Is Al₂O linear or bent?

Let ρ be the departure of the Al–O–Al angle of Al₂O from 180°, in radians, and model the bend as motion in a whole plane with radius ρ. In cm⁻¹,

H = −1.83∇² + V, V = 1317ρ² + 451ρ⁴ + 195ρ⁶.

V was fitted to CCSD(T)/def2-TZVPP energies along a relaxed scan to ρ = 1.1 (rms error 1 cm⁻¹), and K = 1.83 comes from the mass-weighted length of that path's inner part; the rounded numbers define H. Its levels E(n, ℓ) have n radial nodes and angular momentum ℓ. Bound γ = 1 − 4[E(0,1) − E(0,0)]/[E(1,0) − E(0,0)], which is −1 for a harmonic linear molecule and +1 for a rigidly bent one. All claims are about this model, not about experiment.

Bounds, including derived ones, are rounded outwards (lower ones down, upper ones up). Slacks come from the printed numbers.

V is lowest at 180°, with harmonic quantum 2√(1.83·1317) = 98.19. Put t = ρ². The uncertainty relation in sector ℓ is ⟨−∇²⟩⟨t⟩ ≥ (ℓ + 1)², so a line under V(t) gives a bound. V exceeds its tangent at t = b by (451 + 390b + 195t)(t − b)². For ℓ = 0, b = 0.04 gives −0.747 + 2√(1.83·1354.016), so E(0,0) ≥ 98.80. For ℓ = 1, b = 0.07 gives −2.34 + 4√(1.83·1383.0065), so E(0,1) ≥ 198.8. For ℓ = 2, b = 0.1 gives −4.90 + 6√(1.83·1413.05), so E(0,2) ≥ 300.2.

From above, the radial function ρ^p exp(−kt) has ⟨tʲ⟩ = (p + 1)…(p + j)/(2k)ʲ and kinetic energy 2Kk(1 + ℓ²/p), or 2Kk at ℓ = 0. For ℓ = 0, p = 0 and k = 13.8 give kinetic energy 50.50800 and ⟨V⟩ = 47.71739 + 1.18410 + 0.05565, so E(0,0) ≤ 99.4652. For ℓ = 1, p = 1 and k = 13.9 give kinetic energy 101.7480 and ⟨V⟩ = 94.7482 + 3.5014 + 0.2178, so E(0,1) ≤ 200.216. For ℓ = 2, p = 2 and k = 14.1 give kinetic energy 154.8180 and ⟨V⟩ = 140.1064 + 6.8055 + 0.5217, so E(0,2) ≤ 302.252.

Barta's bound, the least local energy Hψ/ψ of a nodeless radial function, can follow the shape of V. The function exp(−17.902t)(1 + 0.561t)^7.7 has local energy

(99.4224 + 113.644t − 27.0876t² + 377.198t³ + 360.729t⁴ + 61.3706t⁵)/(1 + 0.561t)²,

which dips to 99.4224 at t = 0 and 99.4211 at t = 0.07. The table gives its minimum, checked by Sturm's theorem, and each bound's slack, which is its distance to the opposite bound in the last row of the final table, relative to the zero-point energy 99.46.

ℓ | Barta's function | bound | slack | slack of the tangent | slack from above
0 | exp(−17.902t)(1 + 0.561t)^7.7 | 99.421 | 0.040% | 0.66% | 0.0048%
1 | ρ exp(−19.465t)(1 + 0.446t)^13 | 200.08 | 0.12% | 1.4% | 0.015%
2 | ρ² exp(−21.627t)(1 + 0.328t)^24 | 302.05 | 0.18% | 2.0% | 0.028%

E(1,0) has a node, so Barta's bound does not reach it. Write V = −14.94997 + 1487.2465ρ² + (517.3 + 195ρ²)(ρ² − 0.17)², and replace the square of R = ρ² − 0.17 by RPR ≤ R², where P projects on N states of the oscillator in front (and likewise for ρR, with ρ times those states), as Bazley and Fox do. That lowers every level and leaves a finite matrix. With Ritz values from above, in N + 2 states:

N | E(0,0) | E(0,1) | E(0,2) | E(1,0) | γ | time
1 | [98.84, 99.47] | [198.9, 200.3] | [300.2, 302.3] | [298.7, 303.6] | [−1.038, −0.942] | 10 ms
2 | [99.45956, 99.46041] | [200.20010, 200.20104] | [302.22378, 302.22451] | [300.9, 303.6] | [−1.001, −0.973] | 10 ms
3 | [99.460344, 99.460403] | [200.20077, 200.20104] | [302.22382, 302.22449] | [303.5306, 303.5319] | [−0.974629, −0.974608] | 10 ms
4 | [99.460402, 99.460403] | [200.20103, 200.20104] | [302.22448, 302.22449] | [303.5307, 303.5319] | [−0.974627, −0.974614] | 10 ms
5 | [99.460402, 99.460403] | [200.20103, 200.20104] | [302.22448, 302.22449] | [303.53181, 303.53182] | [−0.974616, −0.974615] | 20 ms

So in this model Al₂O is close to the linear limit. E(1,0) − E(0,2), which is zero for an oscillator, lies in [1.3073, 1.3074].

Gaps and ratios use the printed bounds unless stated. Intermediate decimals and uncertified values are each rounded from full precision. The verdict uses the row N = 5.